Resonant atoms and molecules on the diamond chain at filling 1

Each site of the infinite diamond chain (each hub A is linked to the next through two B sites, which share a rung) holds any number of atoms a and molecules b, with n = n_a + 2n_b. An A site (1/3 of all) has 4 side bonds, and a B site has 2 side bonds and 1 rung bond.
H = −Σ_side K_ij − ½ Σ_rung K_ij + Σ u_i, with K_ij = a_i†a_j + ½b_i†b_j + h.c. and u = 8n(n − 1) − 4(b†a² + h.c.).
Bound e, the lowest energy per site at mean density ⟨n⟩ = 1.

Bounds and percentage ranges are rounded outwards (lower ends down, upper ends up). Gaps and other percentages come from the printed numbers.

Anderson's bound writes H as a sum of overlapping cluster Hamiltonians h, each at least its lowest level. A chemical potential handles the density: replacing u by v = u − 6n shifts e by −6. Each h conserves N = Σ n, so small N can be diagonalized (levels at or near the minimum are rounded down, to certified floors). For the tail of large N, h is bounded by a sum of one-site floors, since ±K_ij ≤ n_i + n_j, and b†a² + h.c. ≤ 4n_b + ¼n_a(n_a − 1) gives u ≥ −15n + 7n².
A side bond, from A to B, has h = −K₁₂ + ¼v₁ + 0.4v₂. On |0, b⟩, |0, a²⟩, |b, 0⟩, |a, a⟩, |a², 0⟩ it is [1.6, −1.6√2, −1/2, 0, 0; −1.6√2, 1.6, 0, −√2, 0; −1/2, 0, 1, 0, −√2; 0, −√2, 0, −3.9, −√2; 0, 0, −√2, −√2, 1]. For N = 0…6 the lowest levels are 0, −3.047, −4.6526, −4.058, −1.931, 3.006, 10.373. For whole n the floor is 1.75n² − 6.25n ≥ 8n − 29 on A and 2.8n² − 9.4n ≥ 8n − 27 on B, so h ≥ 8N − 56, which is at least 0 from N = 7 on.
A rung bond has h = −½K₁₂ + 0.2(v₁ + v₂). On |b, 0⟩, |a, a⟩, |a², 0⟩ (symmetrized) it is [0.55, 0, −0.8√2; 0, −2.4, −1; −0.8√2, −1, 0.8]. For N = 0…6 the lowest levels are 0, −1.7, −2.7197, −2.244, −0.969, 2.578, 7.249. For whole n the floor is 1.4n² − 4.7n ≥ 5n − 16.5 on each end, so h ≥ 5N − 33, which is at least 2 from N = 7 on.
So e ≥ 6 + 4/3 × (−4.6526) + 1/3 × (−2.7197) ≥ −1.111.

For the star of bonds around an A site, let h be 0.84u − 3.72n at the centre, plus the mean of 0.8u − 2.18n − 2.64K over its 4 side neighbours. For N = 0…8 the lowest levels are 0, −4.197, −5.369, −6.229, −6.803, −7.0251, −6.099, −4.771, −3.111, and none is below −1.075 from there to N = 15. For whole n the floor is 5.88n² − 18.96n ≥ 6n − 26.4 on the centre and 1.4n² − 4.205n ≥ 6n − 18.42 on each of 4 tips, so h ≥ 6N − 100.08, which is at least −4.08 from N = 16 on.
For the star of bonds around a B site, let h be 0.54u − 2.84n at the centre, plus the mean of 0.08u − 0.235n − 0.68K over its 2 side neighbours, plus 0.06u − 0.26n − 0.25K for its rung neighbour. For N = 0…7 the lowest levels are 0, −2.945, −3.318, −3.577, −3.7076, −3.555, −3.256, −2.818, and none is below −2.076 from there to N = 16. For whole n the floor is 3.78n² − 11.87n ≥ 1.5n − 11.62 on the centre, 0.28n² − 1.0575n ≥ 1.5n − 5.7875 on each of 2 tips and 0.42n² − 1.41n ≥ 1.5n − 4.95 on one tip, so h ≥ 1.5N − 28.145, which is at least −2.645 from N = 17 on.
The stars add up to H with u replaced by u − 4.19n, so e ≥ 4.19 + 1/3 × (−7.0251) + 2/3 × (−3.7076) ≥ −0.624.

Trial states bound e from above. The best Gutzwiller product of one-site states that was found has probabilities P(0), P(1), … ≈ 0.092, 0.813, 0.094, 0.001, <0.001, … with |⟨a⟩| = 0.65 and |⟨b⟩| = 0.05 on A, and 0.065, 0.873, 0.062, <0.001, … with |⟨a⟩| = 0.54 and |⟨b⟩| = 0.04 on B. From its unrounded amplitudes, on-site energy 0.8714 and hopping −1.0341 give e ≤ −0.162. Products of clusters of 2 sites, holding 1/4 of the side bonds and 1/2 of the rung bonds, give −0.212. A pair gas starts from n = 1 everywhere, each site in its lowest state, with energy 0. Exciting a bond to the normalized first-order correction to its two sites costs Δ = 112/9, with matrix element τ = 1.886 and 0.9428 on side and rung bonds. Let ψ be the square root of a distribution that excites disjoint bonds with weight y² each, y = 0.14 and 0.07. As ψ ≥ 0 and no off-diagonal element of H is positive, other hops can be dropped, and a bond that is excited with probability w adds at most w(Δ − 2τ/y). The monomer–dimer recursion gives w ≥ 0.01779 and 0.004532. With 4/3 and 1/3 bonds per site that adds at most −0.365, so e ≤ −0.365. Matrix-product states of bond dimension 2, 4, 8 and 12 give −0.323, −0.474, −0.493 and −0.494.

In the table, a cluster's bonds first have equal weights within a class, each with its share of its ends. Then each u, n and bond gets its own weight. The chemical potential is optimized for every entry. Sectors up to the listed N (lower for a row's smaller clusters) are certified one by one, on symmetric states, which hold the lowest level by Perron–Frobenius. A star's rim is the bonds among its tips. Gaps from the reweighted bounds to −0.494 are relative to T = 1.09, the size of the hopping energy in the matrix-product state.
clusters | sites | N ≤ | states in the largest sector | e ≥ (equal) | e ≥ (reweighted) | gap | seconds
bonds | 2, 2 | 18 | 385 | −1.110 | −1.108 | 56% | 0.5
pairs of adjacent bonds of one class + rung bonds | 3, 3, 2 | 11 | 458 | −0.874 | −0.834 | 31% | 0.5
triangles | 3 | 11 | 458 | −0.836 | −0.836 | 31% | 0.1
two triangles on one bond | 4 | 14 | 4036 | −0.662 | −0.662 | 15% | 0.5
stars | 5, 4 | 22 | 70685 | −0.660 | −0.624 | 12% | 38
stars with their rims | 5, 4 | 18 | 48842 | −0.651 | −0.621 | 12% | 15

Once averaged over the lattice's symmetries, a state has the same ⟨n⟩, ⟨u⟩ and ⟨K⟩ throughout each class, and reweighting exploits that. The optimum of the equally weighted stars with their rims has these uncertified averages:
part | averages | its best share of the class's u or K
α: 1 A site of degree 4 | ⟨n⟩ = 1.01, ⟨u⟩ = 1.11 | 0.84
β: 4 B sites of degree 2 | ⟨n⟩ = 1.00, ⟨u⟩ = 0.52 | 0.46
4 side bonds α–β | ⟨K⟩ = 0.91 | 0.68
2 rung bonds β–β | ⟨K⟩ = 0.74 | 0.20
γ: 2 B sites of degree 3 | ⟨n⟩ = 0.99, ⟨u⟩ = 0.69 | 0.54
δ: 2 A sites of degree 2 | ⟨n⟩ = 1.01, ⟨u⟩ = 0.85 | 0.16
4 side bonds γ–δ | ⟨K⟩ = 0.97 | 0.32
1 rung bond γ–γ | ⟨K⟩ = 0.74 | 0.80
After reweighting, ⟨u⟩ = 0.99 on A sites, ⟨u⟩ = 0.61 on B sites, ⟨K⟩ = 0.93 on side bonds and ⟨K⟩ = 0.73 on rung bonds. Leaving the weights of n, of u or of the bonds unoptimized gives −0.636, −0.649 or −0.636. With all weights free, also making equivalent sites agree on every P(n) up to n = 4 gives −0.615. Thus −0.615 ≤ e ≤ −0.494, and the Gutzwiller bound is too high by 30% to 42% of T.

With the hopping scaled by s, using reweighted two triangles on one bond:
s | e ≥ | Gutzwiller e ≤
1/4 | −0.036 | 0.000
1/2 | −0.150 | 0.000
3/4 | −0.357 | −0.001
5/4 | −1.057 | −0.485
3/2 | −1.523 | −0.901
2 | −2.603 | −1.899
As e is concave in s, the true hopping energy at s = 1 is at least (−1.523 + 0.494)/0.5 = −2.058 and at most (−0.494 + 0.15)/0.5 = −0.688.